7 repelling beads joined by 7 springs

Classical beads a to g move in three dimensions. Each of the springs ab, af, bc, bf, bg, cd, de has the energy r²/2, and each of the 21 pairs of beads adds 1/r², r being their distance. Springs can cross. Enclose the lowest energy E₀.

Bounds are rounded outwards (lower ones down, upper ones up), the best c down, and energies in other dimensions up. Gaps come from the printed bounds.

For any w > 0, 1/r² ≥ m(w) − wr²/2 with m = √(2w), and equality at w = 2/r⁴. Giving each pair a weight w leaves Σ m(w) plus a quadratic form in the positions, with the matrix Ω = L − L(w), where L is the springs' graph Laplacian and L(w) that of the weights. So Ω ⪰ 0 proves E₀ ≥ Σ m(w).

Equal weights. The degrees are 2, 4, 2, 2, 1, 2, 1, and det(λ − L) = λ(λ − 1)(λ − 3)(λ⁴ − 10λ³ + 31λ² − 32λ + 7). Its lowest nonzero root, 0.2955, must cover the eigenvalue 7w of L(w), so w = 0.04221 (rounded down) and E₀ ≥ 6.10.

Paths. There are 7, 7, 4, 3 pairs at graph distances D = 1, 2, 3, 4. Try w = c/D⁴. By Cauchy–Schwarz a pair's r² is at most D times the sum of r² along a shortest path, so it loads each spring there by c/D³, shared equally among such paths. The loads, divided by c, are
bc: 1 + 4/8 + 4/27 + 3/64 = 1.695
cd: 1 + 2/8 + 4/27 + 3/64 = 1.445
bg: 1 + 3/8 + 1/27 + 1/64 = 1.4277
ab bf: 1 + 2/8 + 1/27 + 1/64 = 1.3027
de: 1 + 1/8 + 1/27 + 3/64 = 1.2089
af: 1
Loads up to 1 keep Ω ⪰ 0, so c ≈ 0.5900. The unrounded c gives m ≈ 1.0862, 0.2716, 0.1207, 0.0679 and E₀ ≥ 10.19. Testing Ω directly allows c = 0.6912, for 11.03.

Free weights. E is convex in the Gram matrix of the beads, so its minimum in 6 dimensions is easy to find, and its unrounded distances give the best w, here rounded down.
pairs | D | r | w | m
ab bf | 1 | 1.289 | 0.723 | 1.20250
af | 1 | 1.172 | 1.06 | 1.45602
bc | 1 | 1.417 | 0.496 | 0.99599
bg | 1 | 1.336 | 0.627 | 1.11982
cd | 1 | 1.313 | 0.672 | 1.15931
de | 1 | 1.244 | 0.834 | 1.29151
ac cf | 2 | 2.418 | 0.0584 | 0.34176
ag fg | 2 | 2.225 | 0.0815 | 0.40373
bd | 2 | 2.730 | 0.036 | 0.26833
ce | 2 | 2.557 | 0.0467 | 0.30561
cg | 2 | 2.237 | 0.0799 | 0.39975
ad df | 3 | 3.650 | 0.0112 | 0.14967
be | 3 | 3.974 | 0.00801 | 0.12657
dg | 3 | 3.399 | 0.0149 | 0.17263
ae ef | 4 | 4.857 | 0.00359 | 0.08473
eg | 4 | 4.576 | 0.00456 | 0.09550
Ω has the diagonal 0.062, 1.387, 0.589, 0.421, 0.1, 0.062, 0.111, and exact elimination finds only the positive pivots 0.06, 0.156, 0.150, 0.09, 0.0004, 0.0006. So E₀ ≥ 11.7558. Weights of 14 digits (<0.01 s) give 11.762419, and with the best of 150 descents in 3D,
11.762419 ≤ E₀ ≤ 11.762420.

Relative to the upper bound, the gap is 48% with equal weights, 13% with paths, 6.2% with the best c and under 0.0001% with free weights. The relaxed optimum spans 3 dimensions (numerically), with Σx² = 21.3, 2.95, 0.687 along its principal axes. The best energies found in 1D (14.0361) and in 2D (11.8112) obey the same bound.